# A lower bound for every wave function made of electron pairs in fixed orbitals: 8 electrons in 7 orbitals of diaminocarbene

Diaminocarbene (CH₄N₂, SMILES N[C]N, with its heavy atoms numbered from the left). Bond lengths in Å: N1–C, C–N3 1.33. We keep 8 electrons in 7 localized RHF/cc-pVDZ orbitals, and freeze the other 16. Filled in the mean field: 1 = σ(N1–C), 2 = σ(C–N3), 3 = π(N1–C), 4 = π(C–N3). Empty: 5 = π*(N1–C–N3), 6 = σ*(N1–C), 7 = σ*(C–N3). Only h_pp and the Coulomb and exchange integrals are kept, as no others matter below.

H = Σ h_pq E_pq + ½ Σ (pq|rs) (E_pq E_rs − δ_qr E_ps), where E_pq = a†_p↑ a_q↑ + a†_p↓ a_q↓. It is defined by these rounded integrals, in units of 5 millihartree, with h_pq = h_qp and (pq|rs) = (qp|rs) = (rs|pq). Any others are zero.
h11 = −858, h22 = −858, h33 = −650, h44 = −650, h55 = −614, h66 = −599, h77 = −599
(11|11) = 164, (11|22) = 82, (11|33) = 116, (11|44) = 61, (11|55) = 99, (11|66) = 142, (11|77) = 90, (22|22) = 164, (22|33) = 61, (22|44) = 116, (22|55) = 99, (22|66) = 90, (22|77) = 142, (33|33) = 119, (33|44) = 50, (33|55) = 79, (33|66) = 105, (33|77) = 65, (44|44) = 119, (44|55) = 79, (44|66) = 65, (44|77) = 105, (55|55) = 108, (55|66) = 105, (55|77) = 105, (66|66) = 138, (66|77) = 99, (77|77) = 138
(12|12) = 2, (13|13) = 13, (15|15) = 4, (16|16) = 32, (17|17) = 4, (24|24) = 13, (25|25) = 4, (26|26) = 4, (27|27) = 32, (34|34) = 1, (35|35) = 14, (36|36) = 5, (37|37) = 1, (45|45) = 14, (46|46) = 1, (47|47) = 5, (56|56) = 7, (57|57) = 7, (67|67) = 7

Proved bounds are rounded outwards, the gaps between them come from the printed numbers, and a number after “at most” is rounded up. Means, estimates and other approximate numbers below are rounded one at a time, so a list of them can miss its exact total in the last digit, and one that shows as zero may just be small.

Let E be the lowest energy of 8 electrons among states in which each of these orbitals is either empty or doubly occupied (seniority zero). They include perfect pairing, the antisymmetrized geminal power and pair coupled cluster in these orbitals, so a lower bound on E limits the expectation value of H in any of those wave functions.

## Pairs as hard-core bosons

Let b_p = a_p↓ a_p↑ and N_p = b_p†b_p, which is 0 or 1. The b of different orbitals commute, and b_p b_p† = 1 − N_p. On these states
H = Σ_p (2 h_pp + (pp|pp)) N_p + Σ_{p<q} (4 (pp|qq) − 2 K_pq) N_p N_q + Σ_{p<q} K_pq (b_p†b_q + b_q†b_p),
with K_pq = (pq|pq). Count departures from the mean-field state Φ by x_i = 1 − N_i for its filled orbitals and x_a = N_a for its empty ones. Then the first two sums are
D = −3580 + 546 x1 + 546 x2 + 301 x3 + 301 x4 + 232 x5 + 464 x6 + 464 x7 + 324 x1x2 + 438 x1x3 + 244 x1x4 − 388 x1x5 − 504 x1x6 − 352 x1x7 + 244 x2x3 + 438 x2x4 − 388 x2x5 − 352 x2x6 − 504 x2x7 + 198 x3x4 − 288 x3x5 − 410 x3x6 − 258 x3x7 − 288 x4x5 − 258 x4x6 − 410 x4x7 + 406 x5x6 + 406 x5x7 + 382 x6x7

## A trial state

Moving a pair from i to a raises D by some Δ. If that were the only excitation, it would have the amplitude −t, with t = K/(Δ/2 + √(Δ²/4 + K²)), and would lower the energy by K t. These are the main ones. Of the twelve excitations with a nonzero K, we keep only the ten with the largest t.

| i → a | K | Δ | t | K t |
| --- | --- | --- | --- | --- |
| 1 → 5 | 4 | 390 | 0.010 | 0.04 |
| 1 → 6 | 32 | 506 | 0.063 | 2.02 |
| 1 → 7 | 4 | 658 | 0.006 | 0.02 |
| 2 → 5 | 4 | 390 | 0.010 | 0.04 |
| 2 → 6 | 4 | 658 | 0.006 | 0.02 |
| 2 → 7 | 32 | 506 | 0.063 | 2.02 |
| 3 → 5 | 14 | 245 | 0.057 | 0.80 |
| 3 → 6 | 5 | 355 | 0.014 | 0.07 |
| 4 → 5 | 14 | 245 | 0.057 | 0.80 |
| 4 → 7 | 5 | 355 | 0.014 | 0.07 |

Tuning the amplitudes numerically for the lowest energy gives
ψ = exp(−0.01 b5†b1 − 0.06 b6†b1 − 0.01 b7†b1 − 0.01 b5†b2 − 0.01 b6†b2 − 0.06 b7†b2 − 0.06 b5†b3 − 0.01 b6†b3 − 0.06 b5†b4 − 0.01 b7†b4) Φ.
Summing exactly over its 33 configurations gives ⟨x⟩ ≈ (0.004, 0.004, 0.004, 0.004, 0.007, 0.004, 0.004). D has the mean −3574.338 and the hops −11.377, both rounded up, so E ≤ −3585.71.

## A nearly linear bound on D

The squares will need a positive multiple of each x, so first get rid of most of D's products. They are large, but they are nearly those of the square of the total charge. With y_i = −x_i and y_a = x_a, the sum Σ y is zero, so we may subtract (Σ λ_p y_p)(Σ y). That takes λ_p + λ_q from the coefficient of each y_p y_q, and λ_p from that of x_p, as x² = x. If every y_p y_q had the same coefficient, taking each λ to be half of it would remove them all. In general we tune the λ numerically for the best final bound, together with the bounds on the products that remain. That tuning allows the square of any combination of the b, or of the b†, and not only the simpler squares in the next section. Tuning the λ, with general squares and nothing rounded, reaches a lower bound of about −3587.14 (computed, not proved). With
λ = (162, 162, 82, 82, 215, 191, 191),
D = −3580 + 384 x1 + 384 x2 + 219 x3 + 219 x4 + 17 x5 + 273 x6 + 273 x7 + 194 x1x3 − 11 x1x5 − 151 x1x6 + x1x7 + 194 x2x4 − 11 x2x5 + x2x6 − 151 x2x7 + 34 x3x4 + 9 x3x5 − 137 x3x6 + 15 x3x7 + 9 x4x5 + 15 x4x6 − 137 x4x7
Keep each positive product k_ia x_i x_a whose filled and empty orbitals are joined by a hop, and drop the other positive products. Bound each negative one by its own x, using x_p (1 − x_q) ≥ 0:
−11 x1x5 ≥ −11 x1, −151 x1x6 ≥ −151 x1, −11 x2x5 ≥ −11 x2, −151 x2x7 ≥ −151 x2, −137 x3x6 ≥ −61 x3 − 76 x6, −137 x4x7 ≥ −61 x4 − 76 x7
That leaves
D ≥ −3580 + 222 x1 + 222 x2 + 158 x3 + 158 x4 + 17 x5 + 197 x6 + 197 x7 + x1x7 + x2x6 + 9 x3x5 + 15 x3x7 + 9 x4x5 + 15 x4x6

## Squares that vanish to first order

To first order in its amplitudes, a state like ψ is annihilated by B_i = b_i† + Σ_a t_ia b_a† and by B_a = b_a + Σ_i t_ia b_i. Subtract Σ z_p B_p†B_p from H. Subtract the square of b_i†b_a + t_ia too, with the weight k_ia, which uses up a kept product and costs k_ia t_ia². That removes the hop between i and a exactly if t_ia = K_ia/(z_i + z_a + k_ia). The squares of the B also contain z_p x_p + r_p (1 − x_p), where r_p = Σ_q z_q t_pq², which we round up, and the r are what lowers the bound. A hop c between two filled or two empty orbitals becomes a square when |c| (x_p + x_q) is added, so that is taken from the x too. The z should be as large as all this allows. Subtracting μ Σ y trades the filled orbitals' coefficients against the empty ones'. The numerically tuned value μ = −70 leaves room for
z = (139.3, 139.3, 75.4, 75.4, 74.9, 254.5, 254.5)
B1 = b1† + (4/214.2) b5† + (32/393.8) b6† + (4/394.8) b7†
B2 = b2† + (4/214.2) b5† + (4/394.8) b6† + (32/393.8) b7†
B3 = b3† + (14/159.3) b5† + (5/329.9) b6† + (1/344.9) b7†
B4 = b4† + (14/159.3) b5† + (1/344.9) b6† + (5/329.9) b7†
B5 = b5 + (4/214.2) b1 + (4/214.2) b2 + (14/159.3) b3 + (14/159.3) b4
B6 = b6 + (32/393.8) b1 + (4/394.8) b2 + (5/329.9) b3 + (1/344.9) b4
B7 = b7 + (4/394.8) b1 + (32/393.8) b2 + (1/344.9) b3 + (5/329.9) b4

The squares' cross terms also change the hops between two filled or two empty orbitals, to c = K_pq − Σ_s z_s t_ps t_qs. The table below adds up their unrounded sizes for each orbital, and rounds up. The c are about
1.55 for 1–2, 12.56 for 1–3, −0.22 for 1–4, −0.22 for 2–3, 12.56 for 2–4, 0.40 for 3–4, 6.64 for 5–6, 6.64 for 5–7, 6.76 for 6–7

| orbital | coefficient of x, with μ | z | r | sizes of its leftover hops | what is left |
| --- | --- | --- | --- | --- | --- |
| 1 | 152 | 139.3 | 1.733 | 14.34 | 0.093 |
| 2 | 152 | 139.3 | 1.733 | 14.34 | 0.093 |
| 3 | 88 | 75.4 | 0.64 | 13.18 | 0.06 |
| 4 | 88 | 75.4 | 0.64 | 13.18 | 0.06 |
| 5 | 87 | 74.9 | 1.262 | 13.29 | 0.072 |
| 6 | 267 | 254.5 | 0.953 | 13.41 | 0.043 |
| 7 | 267 | 254.5 | 0.953 | 13.41 | 0.043 |

No leftover is negative. The terms k t² add up to at most 0.14. Hence E ≥ −3580 − 1.733 − 1.733 − 0.64 − 0.64 − 1.262 − 0.953 − 0.953 − 0.14 = −3588.054.

The lower bound is at most 2.35 below the upper bound. Evaluating each nonnegative part in ψ shows where that slack lies.

| part | slack |
| --- | --- |
| the squares for the filled orbitals | 0.27 |
| the squares for the empty orbitals | 0.39 |
| the squares for the leftover hops | 0.52 |
| the squares of the b_i†b_a + t | 0.02 |
| the products that were dropped or bounded | 1.14 |
| the leftover terms in x, and rounding | 0.01 |

## Putting the other hops to work

A hop K between two filled or two empty orbitals was paid for by the plain square of b_p + b_q or its adjoint, which doesn't vanish on ψ. Use the square of B_p + B_q instead. It pays for part of the main hops as well, and should win back up to about K Σ_s (t_ps + t_qs)².

| hop | K | estimated gain |
| --- | --- | --- |
| 1–2 | 2 | 0.04 |
| 1–3 | 13 | 0.27 |
| 2–4 | 13 | 0.27 |
| 3–4 | 1 | 0.03 |
| 5–6 | 7 | 0.21 |
| 5–7 | 7 | 0.21 |
| 6–7 | 7 | 0.12 |

Do this for 1–2, 1–3, 2–4, 3–4, 5–6, 5–7 and 6–7. So subtract Σ Z_pq B_p†B_q, where the matrix Z has z on its diagonal and these K off it, and is positive definite. The amplitudes must now solve Σ_j Z_ij t_ja + Σ_b t_ib Z_ba + k_ia t_ia = K_ia, and r_p = Σ t_pq Z_qs t_sp. With μ = −70, take
z = (152.7, 152.7, 87.5, 87.5, 87.4, 267.3, 267.3)
B1 = b1† + 0.0101 b5† + 0.0756 b6† + 0.0077 b7†
B2 = b2† + 0.0101 b5† + 0.0077 b6† + 0.0756 b7†
B3 = b3† + 0.0746 b5† + 0.0098 b6† + 0.0008 b7†
B4 = b4† + 0.0746 b5† + 0.0008 b6† + 0.0098 b7†
B5 = b5 + 0.0101 b1 + 0.0101 b2 + 0.0746 b3 + 0.0746 b4
B6 = b6 + 0.0756 b1 + 0.0077 b2 + 0.0098 b3 + 0.0008 b4
B7 = b7 + 0.0077 b1 + 0.0756 b2 + 0.0008 b3 + 0.0098 b4

The squares' cross terms also change the hops between two filled or two empty orbitals, to c = K_pq − Z_pq − Σ t_ps Z_su t_uq. The table below adds up their unrounded sizes for each orbital, and rounds up. The c are about
−0.37 for 1–2, −0.31 for 1–3, −0.15 for 1–4, −0.15 for 2–3, −0.31 for 2–4, −0.50 for 3–4, −0.28 for 5–6, −0.28 for 5–7, −0.19 for 6–7

| orbital | coefficient of x, with μ | z | r | sizes of its leftover hops | what is left |
| --- | --- | --- | --- | --- | --- |
| 1 | 152 | 152.7 | 1.573 | 0.84 | 0.033 |
| 2 | 152 | 152.7 | 1.573 | 0.84 | 0.033 |
| 3 | 88 | 87.5 | 0.524 | 0.97 | 0.054 |
| 4 | 88 | 87.5 | 0.524 | 0.97 | 0.054 |
| 5 | 87 | 87.4 | 1.056 | 0.57 | 0.086 |
| 6 | 267 | 267.3 | 0.913 | 0.48 | 0.133 |
| 7 | 267 | 267.3 | 0.913 | 0.48 | 0.133 |

No leftover is negative. Rounding the amplitudes leaves hops between filled and empty orbitals whose sizes add up to at most 0.081. The terms k t² add up to at most 0.101. Hence E ≥ −3580 − 1.573 − 1.573 − 0.524 − 0.524 − 1.056 − 0.913 − 0.913 − 0.081 − 0.101 = −3587.258.

The lower bound is at most 1.55 below the upper bound. Evaluating each nonnegative part in ψ shows where that slack lies.

| part | slack |
| --- | --- |
| the squares for the filled orbitals | 0.11 |
| the squares for the empty orbitals | 0.18 |
| the squares for the leftover hops | 0.01 |
| the squares of the b_i†b_a + t | 0.01 |
| the products that were dropped or bounded | 1.14 |
| the leftover terms in x, and rounding | 0.09 |
| rounding of the total and of the rows above | 0.01 |

## Testing a natural-orbital functional

Piris's functional PNOF7 prescribes the means of x_p x_q and b_p†b_q directly, without a wave function. Pair the orbitals as 1–6, 2–7 and 3–5, and let φ_p = √(⟨x_p⟩(1 − ⟨x_p⟩)). The two orbitals of a pair are excited together, with ⟨b_i†b_a⟩ = −φ_i. Orbitals of different pairs are excited independently, and yet have ⟨b_p†b_q⟩ = −φ_p φ_q. With ⟨x⟩ = 0.005, 0.004 and 0.005 for the pairs, which is near its minimum, and 0 for any other orbital, its energy is about −3585.30. That is above the proved bound, so this test doesn't rule these means out.

## Result

So, rounding outwards, −3587.26 ≤ E ≤ −3585.71 is proved for this Hamiltonian. The window is 1.55 wide (about 7.8 millihartree), against the 5.71 by which the upper bound lies below the mean-field determinant. Diagonalizing in floating point gives E ≈ −3585.77, which isn't part of the proof.

# The same method for 8 electrons in 7 orbitals of diaminocarbene with its N1–C and C–N3 bonds stretched to 1.80 Å

Diaminocarbene (CH₄N₂, SMILES N[C]N, with its heavy atoms numbered from the left), with its N1–C and C–N3 bonds stretched from 1.33 to 1.80 Å. We keep 8 electrons in 7 localized RHF/cc-pVDZ orbitals, and freeze the other 16. Filled in the mean field: 1 = σ(N1–C), 2 = σ(C–N3), 3 = p(N1), 4 = p(N3). Empty: 5 = p(C), 6 = σ*(N1–C), 7 = σ*(C–N3). Only h_pp and the Coulomb and exchange integrals are kept, as no others matter below.

H = Σ h_pq E_pq + ½ Σ (pq|rs) (E_pq E_rs − δ_qr E_ps), where E_pq = a†_p↑ a_q↑ + a†_p↓ a_q↓. It is defined by these rounded integrals, in units of 5 millihartree, with h_pq = h_qp and (pq|rs) = (qp|rs) = (rs|pq). Any others are zero.
h11 = −661, h22 = −661, h33 = −553, h44 = −553, h55 = −524, h66 = −550, h77 = −550
(11|11) = 127, (11|22) = 62, (11|33) = 101, (11|44) = 45, (11|55) = 81, (11|66) = 114, (11|77) = 71, (22|22) = 127, (22|33) = 45, (22|44) = 101, (22|55) = 81, (22|66) = 71, (22|77) = 114, (33|33) = 118, (33|44) = 37, (33|55) = 62, (33|66) = 89, (33|77) = 50, (44|44) = 118, (44|55) = 62, (44|66) = 50, (44|77) = 89, (55|55) = 109, (55|66) = 95, (55|77) = 95, (66|66) = 118, (66|77) = 85, (77|77) = 118
(12|12) = 1, (13|13) = 9, (15|15) = 3, (16|16) = 33, (17|17) = 2, (24|24) = 9, (25|25) = 3, (26|26) = 2, (27|27) = 33, (35|35) = 9, (36|36) = 4, (45|45) = 9, (47|47) = 4, (56|56) = 5, (57|57) = 5, (67|67) = 5

Let E be the lowest energy of 8 electrons among states in which each of these orbitals is either empty or doubly occupied (seniority zero).

## Pairs as hard-core bosons

On these states
H = Σ_p (2 h_pp + (pp|pp)) N_p + Σ_{p<q} (4 (pp|qq) − 2 K_pq) N_p N_q + Σ_{p<q} K_pq (b_p†b_q + b_q†b_p),
with K_pq = (pq|pq). Count departures from the mean-field state Φ by x_i = 1 − N_i for its filled orbitals and x_a = N_a for its empty ones. Then the first two sums are
D = −2840 + 383 x1 + 383 x2 + 274 x3 + 274 x4 + 157 x5 + 236 x6 + 236 x7 + 246 x1x2 + 386 x1x3 + 180 x1x4 − 318 x1x5 − 390 x1x6 − 280 x1x7 + 180 x2x3 + 386 x2x4 − 318 x2x5 − 280 x2x6 − 390 x2x7 + 148 x3x4 − 230 x3x5 − 348 x3x6 − 200 x3x7 − 230 x4x5 − 200 x4x6 − 348 x4x7 + 370 x5x6 + 370 x5x7 + 330 x6x7

## A trial state

| i → a | K | Δ | t | K t |
| --- | --- | --- | --- | --- |
| 1 → 5 | 3 | 222 | 0.014 | 0.04 |
| 1 → 6 | 33 | 229 | 0.1412 | 4.66 |
| 1 → 7 | 2 | 339 | 0.006 | 0.01 |
| 2 → 5 | 3 | 222 | 0.014 | 0.04 |
| 2 → 6 | 2 | 339 | 0.006 | 0.01 |
| 2 → 7 | 33 | 229 | 0.1412 | 4.66 |
| 3 → 5 | 9 | 201 | 0.0447 | 0.40 |
| 3 → 6 | 4 | 162 | 0.025 | 0.10 |
| 4 → 5 | 9 | 201 | 0.0447 | 0.40 |
| 4 → 7 | 4 | 162 | 0.025 | 0.10 |

Tuning the amplitudes numerically for the lowest energy gives
ψ = exp(−0.01 b5†b1 − 0.14 b6†b1 − 0.01 b5†b2 − 0.14 b7†b2 − 0.04 b5†b3 − 0.02 b6†b3 − 0.04 b5†b4 − 0.02 b7†b4) Φ.
Summing exactly over its 27 configurations gives ⟨x⟩ ≈ (0.019, 0.019, 0.002, 0.002, 0.003, 0.020, 0.020). D has the mean −2830.372 and the hops −19.829, both rounded up, so E ≤ −2850.20.

## A nearly linear bound on D

With y_i = −x_i and y_a = x_a, the sum Σ y is zero, so we may subtract (Σ λ_p y_p)(Σ y). Tuning the λ, with general squares and nothing rounded, reaches a lower bound of about −2851.37 (computed, not proved). With
λ = (114, 114, 66, 66, 204, 166, 166),
D = −2840 + 269 x1 + 269 x2 + 208 x3 + 208 x4 − 47 x5 + 70 x6 + 70 x7 + 18 x1x2 + 206 x1x3 − 110 x1x6 + 206 x2x4 − 110 x2x7 + 16 x3x4 + 40 x3x5 − 116 x3x6 + 32 x3x7 + 40 x4x5 + 32 x4x6 − 116 x4x7 − 2 x6x7
Keep each positive product k_ia x_i x_a whose filled and empty orbitals are joined by a hop, and drop the other positive products. Bound each negative one by its own x, using x_p (1 − x_q) ≥ 0:
−110 x1x6 ≥ −110 x1, −110 x2x7 ≥ −110 x2, −116 x3x6 ≥ −116 x3, −116 x4x7 ≥ −116 x4, −2 x6x7 ≥ −2 x6
That leaves
D ≥ −2840 + 159 x1 + 159 x2 + 92 x3 + 92 x4 − 47 x5 + 68 x6 + 70 x7 + 40 x3x5 + 40 x4x5

## Squares that vanish to first order

Subtract Σ z_p B_p†B_p from H. Subtract the square of b_i†b_a + t_ia too, with the weight k_ia, which uses up a kept product and costs k_ia t_ia². That removes the hop between i and a exactly if t_ia = K_ia/(z_i + z_a + k_ia). The numerically tuned value μ = −55 leaves room for
z = (97.5, 97.5, 28.5, 28.5, 0.3, 116.1, 118.1)
B1 = b1† + (3/97.8) b5† + (33/213.6) b6† + (2/215.6) b7†
B2 = b2† + (3/97.8) b5† + (2/213.6) b6† + (33/215.6) b7†
B3 = b3† + (9/68.8) b5† + (4/144.6) b6†
B4 = b4† + (9/68.8) b5† + (4/146.6) b7†
B5 = b5 + (3/97.8) b1 + (3/97.8) b2 + (9/68.8) b3 + (9/68.8) b4
B6 = b6 + (33/213.6) b1 + (2/213.6) b2 + (4/144.6) b3
B7 = b7 + (2/215.6) b1 + (33/215.6) b2 + (4/146.6) b4

The squares' cross terms also change the hops between two filled or two empty orbitals, to c = K_pq − Σ_s z_s t_ps t_qs. The table below adds up their unrounded sizes for each orbital, and rounds up. The c are about
0.66 for 1–2, 8.50 for 1–3, −0.03 for 1–4, −0.03 for 2–3, 8.51 for 2–4, −0.01 for 3–4, 4.41 for 5–6, 4.41 for 5–7, 4.72 for 6–7

| orbital | coefficient of x, with μ | z | r | sizes of its leftover hops | what is left |
| --- | --- | --- | --- | --- | --- |
| 1 | 104 | 97.5 | 2.782 | 9.2 | 0.082 |
| 2 | 104 | 97.5 | 2.778 | 9.21 | 0.068 |
| 3 | 37 | 28.5 | 0.094 | 8.54 | 0.054 |
| 4 | 37 | 28.5 | 0.094 | 8.55 | 0.044 |
| 5 | 8 | 0.3 | 1.159 | 8.82 | 0.039 |
| 6 | 123 | 116.1 | 2.358 | 9.13 | 0.128 |
| 7 | 125 | 118.1 | 2.314 | 9.14 | 0.074 |

No leftover is negative. The terms k t² add up to at most 1.369. Hence E ≥ −2840 − 2.782 − 2.778 − 0.094 − 0.094 − 1.159 − 2.358 − 2.314 − 1.369 = −2852.948.

The lower bound is at most 2.75 below the upper bound.

| part | slack |
| --- | --- |
| the squares for the filled orbitals | 0.61 |
| the squares for the empty orbitals | 0.09 |
| the squares for the leftover hops | 0.92 |
| the squares of the b_i†b_a + t | 0.66 |
| the products that were dropped or bounded | 0.45 |
| the leftover terms in x, and rounding | 0.01 |
| rounding of the total and of the rows above | 0.01 |

## Putting the other hops to work

A hop K between two filled or two empty orbitals was paid for by the plain square of b_p + b_q or its adjoint, which doesn't vanish on ψ. Use the square of B_p + B_q instead.

| hop | K | estimated gain |
| --- | --- | --- |
| 1–2 | 1 | 0.06 |
| 1–3 | 9 | 0.53 |
| 2–4 | 9 | 0.53 |
| 5–6 | 5 | 0.39 |
| 5–7 | 5 | 0.39 |
| 6–7 | 5 | 0.27 |

Do this for 1–2, 1–3, 2–4, 5–6, 5–7 and 6–7. So subtract Σ Z_pq B_p†B_q, where the matrix Z has z on its diagonal and these K off it, and is positive definite. The amplitudes must now solve Σ_j Z_ij t_ja + Σ_b t_ib Z_ba + k_ia t_ia = K_ia, and r_p = Σ t_pq Z_qs t_sp. With μ = −69, take
z = (92, 92, 22.5, 22.5, 21.8, 138.4, 140.3)
B1 = b1† + 0.0115 b5† + 0.1423 b6† + 0.0048 b7†
B2 = b2† + 0.0115 b5† + 0.0049 b6† + 0.1412 b7†
B3 = b3† + 0.105 b5† + 0.0138 b6† − 0.0039 b7†
B4 = b4† + 0.105 b5† − 0.004 b6† + 0.0137 b7†
B5 = b5 + 0.0115 b1 + 0.0115 b2 + 0.105 b3 + 0.105 b4
B6 = b6 + 0.1423 b1 + 0.0049 b2 + 0.0138 b3 − 0.004 b4
B7 = b7 + 0.0048 b1 + 0.1412 b2 − 0.0039 b3 + 0.0137 b4

The squares' cross terms also change the hops between two filled or two empty orbitals, to c = K_pq − Z_pq − Σ t_ps Z_su t_uq. The table below adds up their unrounded sizes for each orbital, and rounds up. The c are about
−0.31 for 1–2, −0.37 for 1–3, −0.04 for 1–4, −0.05 for 2–3, −0.37 for 2–4, −0.24 for 3–4, −0.32 for 5–6, −0.32 for 5–7, −0.14 for 6–7

| orbital | coefficient of x, with μ | z | r | sizes of its leftover hops | what is left |
| --- | --- | --- | --- | --- | --- |
| 1 | 90 | 92 | 2.833 | 0.73 | 0.103 |
| 2 | 90 | 92 | 2.828 | 0.73 | 0.098 |
| 3 | 23 | 22.5 | 0.279 | 0.66 | 0.119 |
| 4 | 23 | 22.5 | 0.279 | 0.66 | 0.119 |
| 5 | 22 | 21.8 | 0.565 | 0.64 | 0.125 |
| 6 | 137 | 138.4 | 1.907 | 0.46 | 0.047 |
| 7 | 139 | 140.3 | 1.877 | 0.46 | 0.117 |

No leftover is negative. Rounding the amplitudes leaves hops between filled and empty orbitals whose sizes add up to at most 0.06. The terms k t² add up to at most 0.882. Hence E ≥ −2840 − 2.833 − 2.828 − 0.279 − 0.279 − 0.565 − 1.907 − 1.877 − 0.06 − 0.882 = −2851.51.

The lower bound is at most 1.31 below the upper bound.

| part | slack |
| --- | --- |
| the squares for the filled orbitals | 0.20 |
| the squares for the empty orbitals | 0.20 |
| the squares for the leftover hops | 0.04 |
| the squares of the b_i†b_a + t | 0.34 |
| the products that were dropped or bounded | 0.45 |
| the leftover terms in x, and rounding | 0.08 |

## Testing a natural-orbital functional

Piris's functional PNOF7 prescribes the means of x_p x_q and b_p†b_q directly, without a wave function. Pair the orbitals as 1–6 and 2–7, and let φ_p = √(⟨x_p⟩(1 − ⟨x_p⟩)). With ⟨x⟩ = 0.021 and 0.021 for the pairs, which is near its minimum, and 0 for any other orbital, its energy is about −2849.71. That is above the proved bound, so this test doesn't rule these means out. We paired only orbitals whose t in the first table is over 0.05, and more pairs could lower that energy.

## Result

So −2851.51 ≤ E ≤ −2850.20 is proved for this Hamiltonian. The window is 1.31 wide (about 6.6 millihartree), against the 10.2 by which the upper bound lies below the mean-field determinant. Diagonalizing in floating point gives E ≈ −2850.22, which isn't part of the proof.

# The same method for 8 electrons in 7 orbitals of diaminocarbene with its N1–C and C–N3 bonds stretched to 3.15 Å

Diaminocarbene (CH₄N₂, SMILES N[C]N, with its heavy atoms numbered from the left), with its N1–C and C–N3 bonds stretched from 1.33 to 3.15 Å. We keep 8 electrons in 7 localized RHF/cc-pVDZ orbitals, and freeze the other 16. Filled in the mean field: 1 = σ(N1–C), 2 = σ(C–N3), 3 = p(N1), 4 = p(N3). Empty: 5 = p(C), 6 = σ*(N1–C), 7 = σ*(C–N3). Only h_pp and the Coulomb and exchange integrals are kept, as no others matter below.

H = Σ h_pq E_pq + ½ Σ (pq|rs) (E_pq E_rs − δ_qr E_ps), where E_pq = a†_p↑ a_q↑ + a†_p↓ a_q↓. It is defined by these rounded integrals, in units of 5 millihartree, with h_pq = h_qp and (pq|rs) = (qp|rs) = (rs|pq). Any others are zero.
h11 = −436, h22 = −436, h33 = −451, h44 = −451, h55 = −353, h66 = −410, h77 = −410
(11|11) = 77, (11|22) = 34, (11|33) = 82, (11|44) = 24, (11|55) = 56, (11|66) = 75, (11|77) = 43, (22|22) = 77, (22|33) = 24, (22|44) = 82, (22|55) = 56, (22|66) = 43, (22|77) = 75, (33|33) = 130, (33|44) = 20, (33|55) = 33, (33|66) = 73, (33|77) = 27, (44|44) = 130, (44|55) = 33, (44|66) = 27, (44|77) = 73, (55|55) = 122, (55|66) = 79, (55|77) = 79, (66|66) = 89, (66|77) = 58, (77|77) = 89
(12|12) = 1, (13|13) = 4, (15|15) = 2, (16|16) = 34, (17|17) = 1, (24|24) = 4, (25|25) = 2, (26|26) = 1, (27|27) = 34, (36|36) = 3, (47|47) = 3, (56|56) = 4, (57|57) = 4, (67|67) = 3

Let E be the lowest energy of 8 electrons among states in which each of these orbitals is either empty or doubly occupied (seniority zero).

## Pairs as hard-core bosons

On these states
H = Σ_p (2 h_pp + (pp|pp)) N_p + Σ_{p<q} (4 (pp|qq) − 2 K_pq) N_p N_q + Σ_{p<q} K_pq (b_p†b_q + b_q†b_p),
with K_pq = (pq|pq). Count departures from the mean-field state Φ by x_i = 1 − N_i for its filled orbitals and x_a = N_a for its empty ones. Then the first two sums are
D = −2088 + 245 x1 + 245 x2 + 276 x3 + 276 x4 + 120 x5 + 65 x6 + 65 x7 + 134 x1x2 + 320 x1x3 + 96 x1x4 − 220 x1x5 − 232 x1x6 − 170 x1x7 + 96 x2x3 + 320 x2x4 − 220 x2x5 − 170 x2x6 − 232 x2x7 + 80 x3x4 − 132 x3x5 − 286 x3x6 − 108 x3x7 − 132 x4x5 − 108 x4x6 − 286 x4x7 + 308 x5x6 + 308 x5x7 + 226 x6x7

## A trial state

| i → a | K | Δ | t | K t |
| --- | --- | --- | --- | --- |
| 1 → 5 | 2 | 145 | 0.014 | 0.03 |
| 1 → 6 | 34 | 78 | 0.3747 | 12.74 |
| 1 → 7 | 1 | 140 | 0.007 | 0.01 |
| 2 → 5 | 2 | 145 | 0.014 | 0.03 |
| 2 → 6 | 1 | 140 | 0.007 | 0.01 |
| 2 → 7 | 34 | 78 | 0.3747 | 12.74 |
| 3 → 6 | 3 | 55 | 0.054 | 0.16 |
| 4 → 7 | 3 | 55 | 0.054 | 0.16 |

Tuning the amplitudes numerically for the lowest energy gives
ψ = exp(−0.37 b6†b1 − 0.37 b7†b2 − 0.02 b6†b3 − 0.02 b7†b4) Φ.
Summing exactly over its 9 configurations gives ⟨x⟩ ≈ (0.120, 0.120, 0.000, 0.000, 0.000, 0.121, 0.121). D has the mean −2068.889 and the hops −44.352, both rounded up, so E ≤ −2113.24.

## A nearly linear bound on D

With y_i = −x_i and y_a = x_a, the sum Σ y is zero, so we may subtract (Σ λ_p y_p)(Σ y). Tuning the λ, with general squares and nothing rounded, reaches a lower bound of about −2113.56 (computed, not proved). With
λ = (67, 67, 29, 29, 153, 113, 113),
D = −2088 + 178 x1 + 178 x2 + 247 x3 + 247 x4 − 33 x5 − 48 x6 − 48 x7 + 224 x1x3 − 52 x1x6 + 10 x1x7 + 224 x2x4 + 10 x2x6 − 52 x2x7 + 22 x3x4 + 50 x3x5 − 144 x3x6 + 34 x3x7 + 50 x4x5 + 34 x4x6 − 144 x4x7 + 42 x5x6 + 42 x5x7
Keep each positive product k_ia x_i x_a whose filled and empty orbitals are joined by a hop, and drop the other positive products. Bound each negative one by its own x, using x_p (1 − x_q) ≥ 0:
−52 x1x6 ≥ −52 x1, −52 x2x7 ≥ −52 x2, −144 x3x6 ≥ −144 x3, −144 x4x7 ≥ −144 x4
That leaves
D ≥ −2088 + 126 x1 + 126 x2 + 103 x3 + 103 x4 − 33 x5 − 48 x6 − 48 x7 + 10 x1x7 + 10 x2x6

## Squares that vanish to first order

Subtract Σ z_p B_p†B_p from H. Subtract the square of b_i†b_a + t_ia too, with the weight k_ia, which uses up a kept product and costs k_ia t_ia². That removes the hop between i and a exactly if t_ia = K_ia/(z_i + z_a + k_ia). The numerically tuned value μ = −94 leaves room for
z = (36.3, 36.3, 6.1, 6.1, 53.6, 45.8, 45.8)
B1 = b1† + (2/89.9) b5† + (34/82.1) b6† + (1/92.1) b7†
B2 = b2† + (2/89.9) b5† + (1/92.1) b6† + (34/82.1) b7†
B3 = b3† + (3/51.9) b6†
B4 = b4† + (3/51.9) b7†
B5 = b5 + (2/89.9) b1 + (2/89.9) b2
B6 = b6 + (34/82.1) b1 + (1/92.1) b2 + (3/51.9) b3
B7 = b7 + (1/92.1) b1 + (34/82.1) b2 + (3/51.9) b4

The squares' cross terms also change the hops between two filled or two empty orbitals, to c = K_pq − Σ_s z_s t_ps t_qs. The table below adds up their unrounded sizes for each orbital, and rounds up. The c are about
0.56 for 1–2, 2.90 for 1–3, −0.03 for 1–4, −0.03 for 2–3, 2.90 for 2–4, 0.00 for 3–4, 3.66 for 5–6, 3.66 for 5–7, 2.67 for 6–7

| orbital | coefficient of x, with μ | z | r | sizes of its leftover hops | what is left |
| --- | --- | --- | --- | --- | --- |
| 1 | 32 | 36.3 | 7.887 | 3.5 | 0.087 |
| 2 | 32 | 36.3 | 7.887 | 3.5 | 0.087 |
| 3 | 9 | 6.1 | 0.154 | 2.94 | 0.114 |
| 4 | 9 | 6.1 | 0.154 | 2.94 | 0.114 |
| 5 | 61 | 53.6 | 0.036 | 7.32 | 0.116 |
| 6 | 46 | 45.8 | 6.251 | 6.34 | 0.111 |
| 7 | 46 | 45.8 | 6.251 | 6.34 | 0.111 |

No leftover is negative. The terms k t² add up to at most 0.003. Hence E ≥ −2088 − 7.887 − 7.887 − 0.154 − 0.154 − 0.036 − 6.251 − 6.251 − 0.003 = −2116.623.

The lower bound is at most 3.39 below the upper bound.

| part | slack |
| --- | --- |
| the squares for the filled orbitals | 0.18 |
| the squares for the empty orbitals | 0.40 |
| the squares for the leftover hops | 2.45 |
| the squares of the b_i†b_a + t | 0.29 |
| the products that were dropped or bounded | 0.00 |
| the leftover terms in x, and rounding | 0.06 |
| rounding of the total and of the rows above | 0.01 |

## Putting the other hops to work

A hop K between two filled or two empty orbitals was paid for by the plain square of b_p + b_q or its adjoint, which doesn't vanish on ψ. Use the square of B_p + B_q instead.

| hop | K | estimated gain |
| --- | --- | --- |
| 1–2 | 1 | 0.36 |
| 1–3 | 4 | 0.89 |
| 2–4 | 4 | 0.89 |
| 5–6 | 4 | 0.78 |
| 5–7 | 4 | 0.78 |
| 6–7 | 3 | 1.10 |

Do this for 1–2, 1–3, 2–4, 5–6, 5–7 and 6–7. So subtract Σ Z_pq B_p†B_q, where the matrix Z has z on its diagonal and these K off it, and is positive definite. The amplitudes must now solve Σ_j Z_ij t_ja + Σ_b t_ib Z_ba + k_ia t_ia = K_ia, and r_p = Σ t_pq Z_qs t_sp. With μ = −71, take
z = (58.7, 58.7, 31.6, 31.6, 37.7, 31.1, 31.1)
B1 = b1† + 0.0053 b5† + 0.3776 b6† − 0.0053 b7†
B2 = b2† + 0.0053 b5† − 0.0053 b6† + 0.3776 b7†
B3 = b3† − 0.0016 b5† + 0.0239 b6† − 0.0007 b7†
B4 = b4† − 0.0016 b5† − 0.0007 b6† + 0.0239 b7†
B5 = b5 + 0.0053 b1 + 0.0053 b2 − 0.0016 b3 − 0.0016 b4
B6 = b6 + 0.3776 b1 − 0.0053 b2 + 0.0239 b3 − 0.0007 b4
B7 = b7 − 0.0053 b1 + 0.3776 b2 − 0.0007 b3 + 0.0239 b4

The squares' cross terms also change the hops between two filled or two empty orbitals, to c = K_pq − Z_pq − Σ t_ps Z_su t_uq. The table below adds up their unrounded sizes for each orbital, and rounds up. The c are about
−0.32 for 1–2, −0.28 for 1–3, −0.01 for 1–4, −0.01 for 2–3, −0.28 for 2–4, 0.00 for 3–4, −0.11 for 5–6, −0.11 for 5–7, 0.10 for 6–7

| orbital | coefficient of x, with μ | z | r | sizes of its leftover hops | what is left |
| --- | --- | --- | --- | --- | --- |
| 1 | 55 | 58.7 | 4.441 | 0.62 | 0.121 |
| 2 | 55 | 58.7 | 4.441 | 0.62 | 0.121 |
| 3 | 32 | 31.6 | 0.018 | 0.3 | 0.118 |
| 4 | 32 | 31.6 | 0.018 | 0.3 | 0.118 |
| 5 | 38 | 37.7 | 0.004 | 0.23 | 0.074 |
| 6 | 23 | 31.1 | 8.458 | 0.22 | 0.138 |
| 7 | 23 | 31.1 | 8.458 | 0.22 | 0.138 |

No leftover is negative. Rounding the amplitudes leaves hops between filled and empty orbitals whose sizes add up to at most 0.018. The terms k t² add up to at most 0.001. Hence E ≥ −2088 − 4.441 − 4.441 − 0.018 − 0.018 − 0.004 − 8.458 − 8.458 − 0.018 − 0.001 = −2113.857.

The lower bound is at most 0.62 below the upper bound.

| part | slack |
| --- | --- |
| the squares for the filled orbitals | 0.01 |
| the squares for the empty orbitals | 0.02 |
| the squares for the leftover hops | 0.19 |
| the squares of the b_i†b_a + t | 0.29 |
| the products that were dropped or bounded | 0.00 |
| the leftover terms in x, and rounding | 0.10 |
| rounding of the total and of the rows above | 0.01 |

## Testing a natural-orbital functional

Piris's functional PNOF7 prescribes the means of x_p x_q and b_p†b_q directly, without a wave function. Pair the orbitals as 1–6 and 2–7, and let φ_p = √(⟨x_p⟩(1 − ⟨x_p⟩)). With ⟨x⟩ = 0.127 and 0.127 for the pairs, which is near its minimum, and 0 for any other orbital, its energy is about −2114.48. That is below the bound, so no paired state has these means, and some part of the proof must be negative for them.

| part | value for PNOF7 |
| --- | --- |
| the squares for the filled orbitals | −0.19 |
| the squares for the empty orbitals | −1.14 |
| the squares for the leftover hops | 0.26 |
| the squares of the b_i†b_a + t | 0.35 |
| the products that were dropped or bounded | 0.00 |
| the leftover terms in x, and rounding | 0.10 |

## Result

So, rounding outwards, −2113.86 ≤ E ≤ −2113.24 is proved for this Hamiltonian. The window is 0.62 wide (about 3.1 millihartree), against the 25.24 by which the upper bound lies below the mean-field determinant. Diagonalizing in floating point gives E ≈ −2113.27, which isn't part of the proof.